Where Temple's bound loses for ¹Σ⁺, ³Σ⁺ and ³Π in Be₂H⁷⁺ (line, R = 0.8 bohr)

Two electrons move in the continuum around fixed nuclei: Be(1), Be(2) and H lie on a line in that order, with spacing R, where R = 0.8. In atomic units Ĥ = h₁ + h₂ + 1/r₁₂, with h = −∇²/2 − 4/r_Be(1) − 4/r_Be(2) − 1/r_H. Energies omit the nuclear repulsion, 4/0.8 + 16/0.8 + 4/1.6 = 27.5. The point group is C∞v, of whose rotations about the z axis only multiples of 45° are used to sort the states. In each of the sectors ¹Σ⁺ (totally symmetric), ³Σ⁺ and ³Π (transforming like x), the levels are E₀ ≤ E₁ ≤ …, with each multiplet counted once. How is a trial function's residual spread over kinetic energy, and what does weighting it gain?

Bounds are rounded outwards (lower ones and ρ down, upper ones up), and gaps and percentages come from the printed numbers. Gaps, w and w·m are rounded up, and shares of ‖r‖² down.

Certified lower bounds on the levels of h include −15.062 (1σ), −12.193 (2σ), −6.840 (1π), −6.174 (3σ), −5.268 (4σ) and −4.474 (2π). Their sums bound the levels of Ĥ, as the repulsion is positive. Bazley's projection, 1/r₁₂ ≥ (Q r₁₂ Q)⁻¹ with Q spanned by the pairs of 36 orbitals, restores part of it:

sector | some low configurations without repulsion | Bazley's E₀ ≥ | Bazley's E₁ ≥
¹Σ⁺ | (1σ)² −30.124, 1σ 2σ −27.255, (2σ)² −24.386 | −28.297 | −25.033
³Σ⁺ | 1σ 2σ −27.255, 1σ 3σ −21.236, 1σ 4σ −20.330 | −26.062 | −20.322
³Π | 1σ 1π −21.902, 1σ 2π −19.536, 2σ 1π −19.033 | −20.801 | −18.703

For a normalized ψ of K symmetrized correlated Gaussians, λ = ⟨Ĥ⟩ is an upper bound and r = (Ĥ − λ)ψ is the residual. If λ < ρ ≤ E₁, then (Ĥ − E₀)(Ĥ − ρ) ≥ 0, which gives Temple's E₀ ≥ λ − ‖r‖²/(ρ − λ). Even with half its kinetic energy, h is certified to stay above −24. So with T the electrons' kinetic energy and any s > 0, Ĥ + c ≥ (T + s)/2 for c = 48 + s/2. Dividing the product by Ĥ + c discounts the residual's short wavelengths, and gives the weighted bound E₀ ≥ λ − μ(ρ + c)/(ρ − λ) for a certified μ ≥ 2⟨r|(T + s)⁻¹|r⟩. Both norms are rounded up far enough to cover the rounding of λ.

Both norms come from m(t) = ⟨r|exp(−tT)|r⟩, in which kinetic energies above about 1/t are damped: ‖r‖² = m(0), and μ must be at least 2∫exp(−st)m(t)dt over t > 0. That integrand is convex, so trapezoids overestimate it, and any μ ≥ Σ w·m will do. The weight w is exp(−st) times the lengths of the intervals beside t, with 2/s for the unbounded one. Each sector's first table has m for several bases, and that sum for the largest, all rounded up. Its second compares some smaller bases' gaps with their error, estimated by the height δ of their λ above the best one.

¹Σ⁺ has ρ = −25.033, s = 10 and c = 53:

t | m, K = 16 | m, K = 64 | m, K = 256 | w | w·m
0 | 55.6 | 10.3 | 1.74 | 2.00×10⁻⁷ | 3.48×10⁻⁷
2×10⁻⁷ | not computed | not computed | 0.312 | 1.00×10⁻⁶ | 3.12×10⁻⁷
1×10⁻⁶ | not computed | not computed | 0.0802 | 4.80×10⁻⁶ | 3.85×10⁻⁷
5×10⁻⁶ | not computed | not computed | 0.0239 | 1.90×10⁻⁵ | 4.55×10⁻⁷
2×10⁻⁵ | not computed | 1.15 | 0.00791 | 9.50×10⁻⁵ | 7.52×10⁻⁷
0.0001 | 20.1 | 0.392 | 0.00240 | 0.000480 | 1.16×10⁻⁶
0.0005 | 6.74 | 0.115 | 0.000704 | 0.00190 | 1.34×10⁻⁶
0.002 | 2.27 | 0.0351 | 0.000231 | 0.00932 | 2.16×10⁻⁶
0.01 | 0.515 | 0.00733 | 4.43×10⁻⁵ | 0.0435 | 1.93×10⁻⁶
0.05 | 0.0723 | 0.000757 | 4.54×10⁻⁶ | 0.116 | 5.27×10⁻⁷
0.2 | 0.00758 | 7.26×10⁻⁵ | 4.12×10⁻⁷ | 0.0474 | 1.96×10⁻⁸

The sum is at most 9.39×10⁻⁶. With μ = 9.39×10⁻⁶ and λ = −28.1826870 the gap is 9.39×10⁻⁶·27.967/3.1496870 ≤ 0.0000834, against Temple's 1.74/3.1496870 ≤ 0.553. So E₀ ∈ [−28.1827704, −28.1826870].

K | λ | δ | ‖r‖² | μ | Temple gap/δ | weighted gap/δ
1 | −25.415 | 2.77 | 126 | 3.42 | 119 | 90
2 | −26.797 | 1.39 | 141 | 2.43 | 58 | 28
4 | −27.631 | 0.552 | 121 | 0.899 | 84 | 18
8 | −28.029 | 0.154 | 88.1 | 0.325 | 191 | 20
16 | −28.147 | 0.0357 | 55.6 | 0.0805 | 500 | 20

³Σ⁺ has ρ = −20.322, s = 10 and c = 53:

t | m, K = 16 | m, K = 64 | m, K = 256 | w | w·m
0 | 45.4 | 8.58 | 1.54 | 2.00×10⁻⁷ | 3.08×10⁻⁷
2×10⁻⁷ | not computed | not computed | 0.139 | 1.00×10⁻⁶ | 1.39×10⁻⁷
1×10⁻⁶ | not computed | not computed | 0.0316 | 4.80×10⁻⁶ | 1.52×10⁻⁷
5×10⁻⁶ | not computed | 1.44 | 0.0105 | 1.90×10⁻⁵ | 2.00×10⁻⁷
2×10⁻⁵ | not computed | 0.688 | 0.00433 | 9.50×10⁻⁵ | 4.12×10⁻⁷
0.0001 | 9.41 | 0.233 | 0.00153 | 0.000480 | 7.35×10⁻⁷
0.0005 | 2.82 | 0.0602 | 0.000547 | 0.00190 | 1.04×10⁻⁶
0.002 | 1.11 | 0.0181 | 0.000195 | 0.00932 | 1.82×10⁻⁶
0.01 | 0.308 | 0.00371 | 3.38×10⁻⁵ | 0.0435 | 1.48×10⁻⁶
0.05 | 0.0491 | 0.000400 | 3.08×10⁻⁶ | 0.116 | 3.58×10⁻⁷
0.2 | 0.00477 | 3.32×10⁻⁵ | 3.15×10⁻⁷ | 0.0474 | 1.50×10⁻⁸

The sum is at most 6.66×10⁻⁶. With μ = 6.66×10⁻⁶ and λ = −26.0343223 the gap is 6.66×10⁻⁶·32.678/5.7123223 ≤ 0.0000381, against Temple's 1.54/5.7123223 ≤ 0.270. So E₀ ∈ [−26.0343604, −26.0343223].

K | λ | δ | ‖r‖² | μ | Temple gap/δ | weighted gap/δ
4 | −25.677 | 0.357 | 133 | 0.669 | 70 | 11
8 | −25.931 | 0.103 | 90.4 | 0.192 | 156 | 11
16 | −26.013 | 0.0213 | 45.4 | 0.0441 | 375 | 12
32 | −26.0315 | 0.00282 | 20.4 | 0.00665 | 1267 | 13
64 | −26.03404 | 0.000282 | 8.58 | 0.000740 | 5327 | 15

³Π has ρ = −18.703, s = 10 and c = 53 (its Gaussians also reach ³Φ, which Bazley's bound puts above −17.092):

t | m, K = 16 | m, K = 64 | m, K = 256 | w | w·m
0 | 27.4 | 5.68 | 1.35 | 5.00×10⁻⁶ | 6.75×10⁻⁶
5×10⁻⁶ | not computed | not computed | 0.0487 | 2.00×10⁻⁵ | 9.74×10⁻⁷
2×10⁻⁵ | not computed | 0.793 | 0.0237 | 9.50×10⁻⁵ | 2.26×10⁻⁶
0.0001 | 9.28 | 0.273 | 0.00933 | 0.000480 | 4.48×10⁻⁶
0.0005 | 2.83 | 0.0879 | 0.00371 | 0.00190 | 7.05×10⁻⁶
0.002 | 1.15 | 0.0340 | 0.00166 | 0.00932 | 1.55×10⁻⁵
0.01 | 0.330 | 0.0103 | 0.000502 | 0.0435 | 2.19×10⁻⁵
0.05 | 0.0420 | 0.00157 | 7.71×10⁻⁵ | 0.116 | 8.95×10⁻⁶
0.2 | 0.00541 | 0.000170 | 8.63×10⁻⁶ | 0.0474 | 4.10×10⁻⁷

The sum is at most 6.83×10⁻⁵. With μ = 6.83×10⁻⁵ and λ = −20.77140 the gap is 6.83×10⁻⁵·34.297/2.06840 ≤ 0.00114, against Temple's 1.35/2.06840 ≤ 0.653. So E₀ ∈ [−20.77254, −20.77140].

K | λ | δ | ‖r‖² | μ | Temple gap/δ | weighted gap/δ
1 | −18.864 | 1.91 | 64.4 | 1.97 | 209 | 220
2 | −19.761 | 1.01 | 70.7 | 0.953 | 66 | 31
4 | −20.476 | 0.295 | 65.8 | 0.474 | 126 | 31
8 | −20.667 | 0.104 | 39.2 | 0.145 | 192 | 24
16 | −20.749 | 0.0224 | 27.4 | 0.0429 | 598 | 32

At most 2.72 m(t) of ‖r‖² can lie at kinetic energies T < 1/t, so the rest lies higher. That share is shown for the largest basis, using a lower bound on its ‖r‖². The table also gives the factors by which the error and the two norms fall as K grows, and the enclosure's width relative to the ionization energy (the ion's ground energy, from a separate trial function, less this level's upper bound: −15.058 + 28.182 = 13.124 for ¹Σ⁺, −15.058 + 26.034 = 10.976 for ³Σ⁺, −15.058 + 20.771 = 5.713 for ³Π).

sector | share of ‖r‖² | K | δ falls by | μ by | ‖r‖² by | width | seconds for the largest basis
¹Σ⁺ | 1 − 2.72·0.0802/1.73 ≥ 87% at T > 1000000 | 4 → 16 | 15 | 11 | 2.2 | 0.00064% | 43
³Σ⁺ | 1 − 2.72·0.139/1.53 ≥ 75% at T > 5000000 | 16 → 64 | 76 | 60 | 5.3 | 0.00035% | 43
³Π | 1 − 2.72·0.0487/1.34 ≥ 90% at T > 200000 | 4 → 16 | 13 | 11 | 2.4 | 0.020% | 66